Sums of squares for a spin-½ chain with XYY, YY and Z terms

Each site n ∈ ℤ has a spin ½, with Pauli matrices Xₙ, Yₙ, Zₙ, and

H = Σₙ [XₙYₙ₊₁Yₙ₊₂ − 0.5 YₙYₙ₊₁ + 0.5 Zₙ].

Bound the ground-state energy per site, e, by writing H as a constant plus squares.

Bounds are rounded outwards (lower ones down, upper ones up), but values after ≈ are rounded to the nearest. Gaps come from the printed numbers.

Term by term, e ≥ −2. Anticommuting terms do better, with a term shared among its translates where that helps: (0.5X₁Y₂Y₃ − 0.5Y₁Y₂ + 0.5X₂Y₃Y₄ + 0.5Z₂)² = 1, so e ≥ −1.

A square A†A has a nonnegative mean, and a Pauli string's lies in [−1, 1]. Write ≃ for equality once summed over translates.
A = 12 − 3iY₂ + 3iY₃ + 7Z₃ − 6Y₂Y₃ + 3X₁Y₂Y₃ + 6X₂Y₃Y₄ + 5X₃Y₄Y₅ has A†A = 317 − 36X₁ + 42X₃ + 168Z₃ − 162Y₂Y₃ + 72X₁Y₂Y₃ + 144X₂Y₃Y₄ + 36Z₂Y₃Y₄ + 120X₃Y₄Y₅ − 30Z₃Y₄Y₅ ≃ 317 + 6X₁ + 168Z₁ − 162Y₁Y₂ + 336X₁Y₂Y₃ + 6Z₁Y₂Y₃.
B = 2 + Z₃ − Y₂Y₃ + X₁Y₂Y₃ + X₂Y₃Y₄ + X₃Y₄Y₅ has B†B = 9 − 2X₁ + 4Z₃ − 4Y₂Y₃ + 4X₁Y₂Y₃ + 4X₂Y₃Y₄ + 4X₃Y₄Y₅ ≃ 9 − 2X₁ + 4Z₁ − 4Y₁Y₂ + 12X₁Y₂Y₃.
The summand of H is then ≃ (1/372) A†A + (1/124) B†B − 86/93 + (1/62) Z₁ − (1/31) Y₁Y₂ − (1/62) Z₁Y₂Y₃, so e ≥ −86/93 − 1/62 − 1/31 − 1/62 = −92/93 ≈ −0.9892.

Matrix-product states of bond dimension χ give e ≤ −0.863 (χ = 2), −0.890 (χ = 4) and −0.892 (χ = 8 to 32). From its unrounded means, the best has ⟨A†A⟩ = 17 and ⟨B†B⟩ = 1.0. With their weights these contribute 0.046 + 0.008 = 0.054 to its excess of about 0.097 over −92/93, and the leftover strings the rest. The best product state found has −0.8257, which puts the correlation energy at about 0.0663. Gaps to −0.892 below are fractions of that.

A semidefinite program finds the best squares built from all strings, of limited length, in a window of sites, with leftover terms of H bounded by their size:

most factors | most sites spanned | window | strings | e ≥ | gap | time
1 | 1 | 4 | 13 | −1.666 | 12× | 0.02 s
1 | 1 | 12 | 37 | −1.656 | 12× | 0.03 s
2 | 2 | 4 | 40 | −0.978 | 130% | 0.03 s
2 | 2 | 10 | 112 | −0.961 | 104% | 0.4 s
2 | 3 | 6 | 100 | −0.920 | 42% | 0.3 s
3 | 3 | 4 | 112 | −0.952 | 90% | 0.2 s
3 | 3 | 6 | 208 | −0.904 | 18% | 3 s
2 | 3 | 10 | 184 | −0.916 | 36% | 3 s

So −0.904 ≤ e ≤ −0.892. The lower bound comes from the row (3, 3, 6), by a separate certificate that is not printed. The row (2, 3, 6) falls from −0.920 to −0.939 when the squares may not use Yₙ anywhere, −0.937 without XₙYₙ₊₁, −0.936 without XₙYₙ₊₂, −0.929 without YₙYₙ₊₁, −0.929 without Xₙ, −0.925 without YₙYₙ₊₂, −0.925 without XₙZₙ₊₁ and −0.924 without ZₙYₙ₊₁. Other strings, which it uses no more than these, were not tested.

uncertified mean | best row's optimum | trial state
XₙYₙ₊₁Yₙ₊₂ | −0.404 | −0.392
YₙYₙ₊₁ | 0.547 | 0.549
Zₙ | −0.451 | −0.452
Xₙ | −0.337 | −0.360
ZₙYₙ₊₁Yₙ₊₂ | −0.169 | −0.180